Moment bounds for a linear trimer of e_g ions with eight electrons

The cluster has six orbitals and eight electrons, with model parameters in eV:
- ions A and C: orbitals z² and x²−y² at ε = 0; U = 5, J = 0.8
- ion B: orbitals z² and x²−y² at ε = −0.5; U = 5, J = 0.8
Each atom has Σ εᵢnᵢ + U Σ nᵢ↑nᵢ↓, plus Kanamori's (U − 5J/2)nᵢnⱼ − 2J Sᵢ·Sⱼ + J(c†ᵢ↑c†ᵢ↓cⱼ↓cⱼ↑ + h.c.) for each pair of its orbitals. The hopping −t Σσ (c†ᵢσ cⱼσ + h.c.) has t = 0.8 for A(z²)–B(z²) and B(z²)–C(z²).

E(S) is this finite model's lowest energy with total spin S, measured from 23.1 eV, the rounded minimum without hopping. Do high-degree operators on single atoms or bilinears between atoms give the better lower bound?

Bounds are rounded outwards (lower ones down, upper ones up). Gaps and percentages come from the printed numbers.

Writing n(s) for n electrons with spin s, the interacting atoms have these lowest energies at and near their fillings:
- A and C: 1(1/2) at 0; 2(0) at 4.2; 2(1) at 2.6; 3(1/2) at 11; 4(0) at 22
- B: 2(0) at 3.2; 2(1) at 1.6; 3(1/2) at 9.5; 4(0) at 20

Without hopping, a lowest state has 2(1) on A, 3(1/2) on B and 3(1/2) on C, at 2.6 + 9.5 + 11. With it, numerical eigenvectors give E(0) ≤ −1.0698, E(1) ≤ −1.0314 and E(2) ≤ −0.9086. For certified lower bounds we minimize ⟨H⟩ over symmetric moments that make ⟨X†Y⟩ positive semidefinite for X and Y in one list for the whole cluster, in a state annihilated by Σnᵢ − 8, by the total Sᶻ − S and S⁺, and by operators that lead to an impossible sector. The list always has 1, c, c† and the bilinears within each atom.

One route adds the bilinears between atoms, which gives the D, Q and G conditions. The other makes each interacting atom's density matrix positive, and adds the spin-½ parts of its cubic operators c†cc and quintic ones c†c†ccc, with adjoints, in which just one orbital, a hopping one, appears an odd number of times. For example, with A's orbitals numbered in order, the commutator of c₁↑ with that atom's energy is 5n₁↓c₁↑ + 2.6n₂↑c₁↑ + 3.4n₂↓c₁↑ − 0.8S⁻₂c₁↓ + 0.8c†₁↓c₂↓c₂↑. Spin dressing adds Sᶻc↑ + S⁻c↓, with an ion's spin and another atom's hopping electron.

constraints | moments for each S | seconds | E(0) ≥ | E(1) ≥ | E(2) ≥ | gap/|E(0)|
atomic density matrices | 43, 78, 78 | 0.5 | −2.263 | −2.263 | −1.132 | 112%
those + cubic | 81, 154, 154 | 0.9 | −1.264 | −1.253 | −0.9087 | 18%
those + cubic + quintic | 167, 326, 326 | 1.9 | −1.171 | −1.164 | −0.9087 | 9.5%
DQG | 61, 126, 126 | 0.5 | −1.554 | −1.454 | −0.9087 | 45%
DQG + atomic density matrices | 67, 136, 136 | 0.9 | −1.295 | −1.185 | −0.9087 | 21%
both routes | 179, 360, 360 | 2.1 | −1.1403 | −1.1140 | −0.9087 | 6.6%
both + spin dressing | 230, 474, 474 | 3.4 | −1.0910 | −1.0538 | −0.9087 | 2.0%

For the singlet, which hopping takes down to −1.07 eV, DQG leaves 4.8 times the gap that the atomic route does. The trial states put the triplet 38.4 meV above the singlet, and the table proves at least 16 meV. These are some uncertified optimal moments for S = 0, each rounded on its own, where a hop is Σσ (c†c + h.c.).

mean of | first row | with cubic | DQG | last row | trial state, symmetrized
electrons in A(z²) | 1.244 | 1.265 | 1.330 | 1.478 | 1.508
electrons in A(x²−y²) | 1.256 | 1.422 | 1.245 | 1.045 | 1.000
electrons in B(z²) | 1.000 | 1.394 | 1.186 | 1.017 | 0.994
electrons in B(x²−y²) | 2.000 | 1.232 | 1.663 | 1.939 | 1.990
spin squared on A | 1.375 | 1.093 | 1.236 | 1.311 | 1.332
spin squared on B | 0.750 | 1.217 | 0.851 | 0.621 | 0.578
hop A(z²)–B(z²) | 1.414 | 0.967 | 0.863 | 1.063 | 1.066
spin product of A and B | −0.375 | −0.609 | −0.426 | −0.310 | −0.289

Scaling every hopping changes the comparison as follows, leaving out S = 2 (within 1 meV throughout).

S | factor | E(S) ≤ | with cubic | gap | DQG | gap
0 | 0.25 | −0.0878 | −0.212 | 141% | −0.802 | 813%
0 | 0.5 | −0.3261 | −0.536 | 64% | −0.978 | 200%
0 | 2 | −2.9736 | −3.0601 | 2.9% | −3.240 | 9.0%
0 | 4 | −7.2178 | −7.376 | 2.2% | −7.339 | 1.7%
1 | 0.25 | −0.1017 | −0.208 | 105% | −0.790 | 677%
1 | 0.5 | −0.3117 | −0.530 | 70% | −0.943 | 203%
1 | 2 | −2.9269 | −2.9835 | 1.9% | −3.085 | 5.4%
1 | 4 | −7.1809 | −7.2274 | 0.65% | −7.2070 | 0.36%